Barta bounds for the 1sσ level of LiHe⁴⁺ at R = 0.8

An electron in ℝ³ has H = −½Δ − 3/r_A − 2/r_B in atomic units, with A and B fixed 0.8 apart. With ξ = (r_A+r_B)/0.8 and η = (r_B−r_A)/0.8, 1sσ is f(ξ)g(η), where f has no node and g has no node. We enclose its energy E without any integral.

Bounds are rounded outwards (lower ones down, upper ones up). Gaps come from the printed bounds.

The atomic ψ = exp(−3r_A) has Hψ/ψ = −9/2 − 2/r_B, which has no floor. With both cusps, exp(−3r_A − 2r_B) has Hψ/ψ = −13/2 − 6cos θ, where AB subtends θ at the electron, so −25/2 ≤ E ≤ −1/2.

For E = −(25/8)p², 2r_Ar_B(H−E) acts on fg as the sum of
X = −(ξ²−1)∂² − 2ξ∂ + p²(ξ²−1) − 4ξ and Y = −(1−η²)∂² + 2η∂ + p²(1−η²) − 0.8η.
X's lowest eigenvalue α and Y's lowest β grow with p and cancel at 1sσ, so α + β ≥ 0 at some p proves E ≥ −(25/8)p². By Barta's inequality they lie within the ranges of Xf/f and Yg/g for positive trial functions.

From below, take p = 1.53, t = (ξ−1)/(ξ+1) in [0,1), and f = (ξ+1)^(0.31) e^(−1.53ξ)h(t). Then Xf/f has the term (3.06×1.31 − 4)ξ ≥ 0.0086, and the rest is −1.2586 − 0.0961t − [t(1−t)²h″ + (1 − 7.5t + 0.38t²)h′]/h. Put h = exp(∫v dt) with v = 0.01. That makes the rest
−1.2686 − 0.0212t − 0.0036t² − 0.0001t³,
which runs from −1.2686 at t = 0 to −1.2935 at 1. Adding the ξ term's 0.0086, α ≥ −1.285.
Put g = exp(∫v dη) with v = 0.56 + 0.71η − 0.22η². Then Yg/g = 2.3409 − 0.8η − 2.3409η² − (1−η²)(1.0236 + 0.3552η + 0.2577η² − 0.3124η³ + 0.0484η⁴) + 2η(0.56 + 0.71η − 0.22η²)
= 1.3173 − 0.0352η − 0.155η² + 0.2276η³ + 0.2093η⁴ − 0.3124η⁵ + 0.0484η⁶,
whose turning and end values are 1.5400 at η = −1, 1.2871 at −0.59, 1.3191 at −0.10, 1.2935 at 0.51, 1.3046 at 0.89 and 1.3000 at 1. So β ≥ 1.287, α + β ≥ 0.002, and E ≥ −(25/8)(1.53)² ≥ −7.316. Here and below, coefficients are shown rounded, but each step and value uses the exact ones.

From above, take p = 1.51, and f = (ξ+1)^(0.32) e^(−1.51ξ)h(t). Then Xf/f has the term (3.02×1.32 − 4)ξ ≤ −0.0136, and the rest is −1.2864 − 0.1024t − [t(1−t)²h″ + (1 − 7.4t + 0.36t²)h′]/h. Put h = exp(∫v dt) with v = 0.01. That makes the rest
−1.2964 − 0.0285t − 0.0034t² − 0.0001t³,
which runs from −1.2964 at t = 0 to −1.3284 at 1. Adding the ξ term's −0.0136, α ≤ −1.310.
Put g = exp(∫v dη) with v = 0.59 + 0.64η − 0.2η². Then Yg/g = 2.2801 − 0.8η − 2.2801η² − (1−η²)(0.9881 + 0.3552η + 0.1736η² − 0.256η³ + 0.04η⁴) + 2η(0.59 + 0.64η − 0.2η²)
= 1.292 + 0.0248η − 0.1856η² + 0.2112η³ + 0.1336η⁴ − 0.256η⁵ + 0.04η⁶,
whose turning and end values are 1.3000 at η = −1, 1.1899 at −0.74, 1.2929 at 0.08 and 1.2600 at 1. So β ≤ 1.300, α + β ≤ −0.01, and E ≤ −(25/8)(1.51)² ≤ −7.125.

At p = 1.53, α's floor −1.285 becomes −1.35 without the coefficient 0.01. At p = 1.53, β's floor 1.287 becomes 0.18 without the coefficient 0.56, −0.12 without the coefficient 0.71 and 1.10 without the coefficient −0.22. Without (ξ+1)^(0.31), Xf/f would fall like −0.94ξ and give no bound.

Tuning p and the polynomials in the two exponents, of the listed degrees in t and η, gives these bounds on E. It starts from a fit to the finite-difference results below. The slack is how far the floors lie under α and β at the true p.
degrees | lower | upper | gap/(−E) | slack under α, β | time
0, 0 | −17.2 | −5.4 | 163% | 0.09, 2 | 2 ms
0, 1 | −12.6 | −6.6 | 83% | 0.09, 1 | 20 ms
1, 2 | −7.55 | −6.99 | 7.8% | 0.0005, 0.1 | 70 ms
1, 3 | −7.248 | −7.189 | 0.82% | 0.0005, 0.01 | 60 ms
2, 4 | −7.245 | −7.192 | 0.73% | 9×10⁻⁶, 0.01 | 80 ms
3, 6 | −7.2201 | −7.2170 | 0.043% | <10⁻⁶, 0.0008 | 70 ms
4, 8 | −7.218458 | −7.218367 | 0.0013% | <10⁻⁶, 2×10⁻⁵ | 80 ms

Finite differences, uncertified, give E ≈ −7.21842 and α = −β ≈ −1.290. At degree 3, the best Yg/g touches its floor at −0.60 (weight 0.26), 0.57 (weight 0.56) and 1.00 (weight 0.18), the weights being the Lagrange multipliers of the search for the highest floor. As a distribution these have ⟨η⟩ = 0.34 and ⟨η²⟩ = 0.46, against the true 0.38 and 0.44.